Quantum bond vibrations in a C₂₇H₁₅ skeleton with seven six-membered rings

In a Su–Schrieffer–Heeger model without Coulomb terms, 27 π electrons in all, each of spin ½, move on 27 carbon atoms, bonded along 1–2–3–4–5–6–7–8–9–10–11–12–13–14–15–16–17–18–19–20–21–22–23–18, 1–10, 4–9, 6–19, 7–16, 8–13, 20–27–26–25–24–21. The one-electron matrix h has −t on each of the 33 bonds, and each t is the coordinate of its own untruncated oscillator, with the potential (t − 1)²/κ and the quantum ω. In units of an unstrained bond's hopping, κ = 0.5 and ω = 0.2. Enclose the ground energy E, counted from the free oscillators' zero-point energy.

Bounds are rounded outwards (lower ones down, upper ones up), and both terms of a bond's energy are rounded so as to lower it. The tables' gaps come from the printed numbers.

At t = 1, det(x + h) = x(x − 1)(x + 1)(x²⁴ − 32x²² + 445x²⁰ − 3548x¹⁸ + 18019x¹⁶ − 61234x¹⁴ + 142289x¹² − 226836x¹⁰ + 244932x⁸ − 173570x⁶ + 76061x⁴ − 18383x² + 1851). The occupied Hückel levels are −2.633, −2.376, −2.087, −1.913, −1.686, −1.496, −1.389, −1.248, −1.118, −1.000, −0.902, −0.634, −0.616, 0, the last singly, which before rounding give −38.194. A Lewis structure that doubles 2–3, 4–9, 5–6, 7–8, 10–11, 12–13, 14–15, 16–17, 18–19, 20–27, 21–24, 22–23, 25–26, at t = 1.5, gives E ≤ −13·2.5 = −32.5.

At any geometry the electrons' energy is at least −tr|X|, with X = h − μ, and tr|X| ≤ tr(A + XA⁻¹X)/2 for every matrix A > 0. That is quadratic in the t's, so H lies above a set of softened harmonic oscillators. For μ = 0 and a diagonal A, each atom adds −A/2. A bond gains −ct², with c the mean of 1/A on its two atoms, and its ground energy is −c/(1 − κc) + (ω/2)(√(1 − κc) − 1).
A = 2.1, as in McClelland's bound, gives E ≥ −27·1.05 − 33(0.625 + 0.0128) = −49.3974. Better, take A = 1.9 on the 15 atoms with two bonds and 2.3 on the twelve atoms with three bonds:
eight bonds of type 2–2: c = 10/19, 1 − κc = 14/19, energy −0.7143 − 0.0142
14 bonds of type 2–3: c = 210/437, 1 − κc = 332/437, energy −0.6326 − 0.0129
eleven bonds of type 3–3: c = 10/23, 1 − κc = 18/23, energy −0.5556 − 0.0116
So E ≥ −(15·1.9 + 12·2.3)/2 − 8·0.7285 − 14·0.6455 − 11·0.5672 = −49.1542.

From above, relaxing the bonds to t = 1 + κp, with p the bond order, moves the levels to −3.35, −3.04, −2.69, −2.48, −2.19, −1.95, −1.80, −1.62, −1.42, −1.32, −1.16, −0.86, −0.86, 0, at an elastic cost of 5.652. From the unrounded levels, that determinant gives E ≤ −43.835, and mixing in states with one phonon and one electron–hole pair gives E ≤ −43.994 (70 ms). The tables give upper minus lower bound relative to the upper bound's gain over Hückel, here 5.800. The choice A = |X|, with μ at the Fermi level, makes the inequality exact at one geometry, but here μ lies on the half-filled level, so |X| is singular. The first two rows are worked above, and the last bound is a separate certificate with a full matrix A.
A | E ≥ | gap
a number | −49.3974 | 93%
by number of bonds | −49.1542 | 89%
optimized (40 ms) | −44.639 | 11%

The optimized A leaves frequencies of 0.66 to 0.89 times ω. Against the determinant it loses 0.804, 18% of that in the potential's minimum and 82% in zero-point energy, while the phonon admixture gains 0.159. Uncertified:
bonds | relaxed t | mean t in the lower bound
1–2 | 1.33 | 1.33
1–10, 17–18 | 1.29 | 1.29
2–3 | 1.34 | 1.34
3–4, 4–5, 20–27 | 1.28 | 1.28
4–9, 10–11, 15–16 | 1.25 | 1.25
5–6 | 1.31 | 1.31
6–7 | 1.26 | 1.25
6–19 | 1.24 | 1.23
7–8 | 1.27 | 1.26
7–16, 8–9, 8–13, 12–13, 13–14 | 1.26 | 1.26
9–10, 20–21 | 1.27 | 1.27
11–12, 14–15 | 1.38 | 1.38
16–17, 25–26 | 1.30 | 1.30
18–19 | 1.28 | 1.27
18–23, 19–20, 21–22 | 1.24 | 1.24
21–24 | 1.29 | 1.28
22–23 | 1.40 | 1.39
24–25, 26–27 | 1.36 | 1.35

one change | range of relaxed t | E ≥, optimized A | E ≤ | gap
ω = 0.03 | as above | −44.030 | −43.862 | 3.0%
ω = 0.3 | as above | −44.960 | −44.061 | 15%
ω = 0.5 | as above | −45.570 | −44.179 | 23%
ω = 1 | as above | −46.991 | −44.409 | 42%
κ = 0.1 | 1.05 to 1.08 | −39.554 | −39.360 | 17%
κ = 0.2 | 1.10 to 1.16 | −40.845 | −40.523 | 14%
κ = 0.3 | 1.14 to 1.24 | −42.120 | −41.682 | 13%
κ = 1.2 | 1.53 to 1.99 | −53.307 | −52.056 | 9.0%
κ = 1.5 | 1.63 to 2.26 | −56.990 | −55.507 | 8.6%